Three different atoms in a one-dimensional trap

Atoms A, B and C of masses 3, 2 and 6 move on a continuous line, each in a harmonic trap with ħ = ω = 1. Pairs repel by gδ(x − x′), with g(AB) = 0, g(AC) = 0.5 and g(BC) = 10. E is the lowest level of odd parity of the internal motion, without the centre of mass's ½.

Bounds are rounded outwards (lower ones down, upper ones up). Gaps come from the printed numbers.

In mass-scaled coordinates this is a plane oscillator, where a pair of reduced mass μ makes a δ line of strength γ = g√μ: 0.5√2 = 0.70711 for AC and 10√(3/2) = 12.247 for BC. Each ordering fills a wedge of angle φ, with cos²φ = (6/5) × 2/3² = 4/15 (58.91°) for BAC, cos²φ = (6/5) × (3/2)/2² = 9/20 (47.87°) for ABC and cos²φ = 2 × (3/2)/6² = 1/12 (73.22°) for ACB. Free levels are 2, 2, 4, 4, 4, 4, 6, 6, …, and hard cores on all three pairs give 1 + 180°/73.22° in ACB, so 2 ≤ E ≤ 3.459.

In the free states with (1, 0) and (0, 1) quanta along and across AB, √π V = 0.70711 × [[4/15, 0.4422], [0.4422, 11/15]] + 12.247 × [[9/20, −0.4975], [−0.4975, 11/20]] ≈ [[5.700, −5.780], [−5.780, 7.254]], with eigenvalues 0.645 and 12.309, so first order estimates 2 + 0.645/√π = 2.364.

Weinstein weakens each line by letting it act on only n Hermite modes. With G their free resolvent, each negative eigenvalue of 1/γ + G(ε) is a level lifted above ε. Take ε = 2.26 and the mode x exp(−x²/2), which leaves 0.76 for the motion across. On one line G = Γ(−0.13)/2Γ(0.37) = −1.75073. Between lines whose directions differ by θ, √π G = Σⱼ C(2j, j) 4⁻ʲ cos²ʲ⁻¹θ (cos²θ − 2j sin²θ)/(2j + 2 − ε):
AC and BC, θ = 180° − 73.22°: −√(1/12) × [−1/0.26 − (7/8)/1.74 − (43/384)/3.74 − (325/27648)/5.74 − 0.00115/7.74 + …], so the whole series gives G = 0.71355.
On AC and BC, 1/γ + G = [[1.41421 − 1.75073, 0.71355], [0.71355, 0.08165 − 1.75073]], with eigenvalues −1.98 and −0.027. Of two free levels under 2.26, none can stay, so E ≥ 2.26. At 2.31, [[0.020, 0.615], [0.615, −1.313]] lifts one of two, too few.

Rayleigh–Ritz with polynomials in each wedge's polar coordinates gives upper bounds. Gaps are relative to the shift from 2, about 0.265.
n | trial functions | lower | upper | gap | time
1 | 6 | 2.263 | 2.288 | 9.4% | 80 ms
2 | 18 | 2.26471 | 2.26567 | 0.36% | 80 ms
4 | 60 | 2.264874 | 2.264934 | 0.023% | 90 ms
8 | 126 | 2.264910 | 2.264922 | 0.0045% | 0.11 s
16 | 270 | 2.2649187 | 2.2649210 | 0.00087% | 0.19 s
32 | 432 | 2.26492050 | 2.26492098 | 0.00018% | 0.37 s
So 2.26492050 ≤ E ≤ 2.26492098. Eight modes give 2.000 without AC (whose trial ⟨V⟩ is 0.183) and 2.000 without BC (whose trial ⟨V⟩ is 0.002).

The same methods enclose the other low levels of this symmetry.
level | free | bounds (lower at n = 8) | all cores hard
second | 2 | [2.995155, 2.995168] | 1 + 180°/58.91° ≈ 4.056 in BAC
third | 4 | [4.078802, 4.078805] | 1 + 180°/47.87° ≈ 4.760 in ABC
fourth | 4 | [4.238388, 4.238413] | 3 + 180°/73.22° ≈ 5.458 in ACB
fifth | 4 | [4.963763, 4.963810] | 1 + 360°/73.22° ≈ 5.917 in ACB
sixth | 4 | [5.064068, 5.064070] | 3 + 180°/58.91° ≈ 6.056 in BAC

Scaling all couplings:
g(AC), g(BC) | lower at n = 16 | upper
0.05, 1 | 2.0352003 | 2.0352004
0.25, 5 | 2.1546134 | 2.1546140
1, 20 | 2.4015438 | 2.4015509
5, 100 | 2.617299 | 2.617329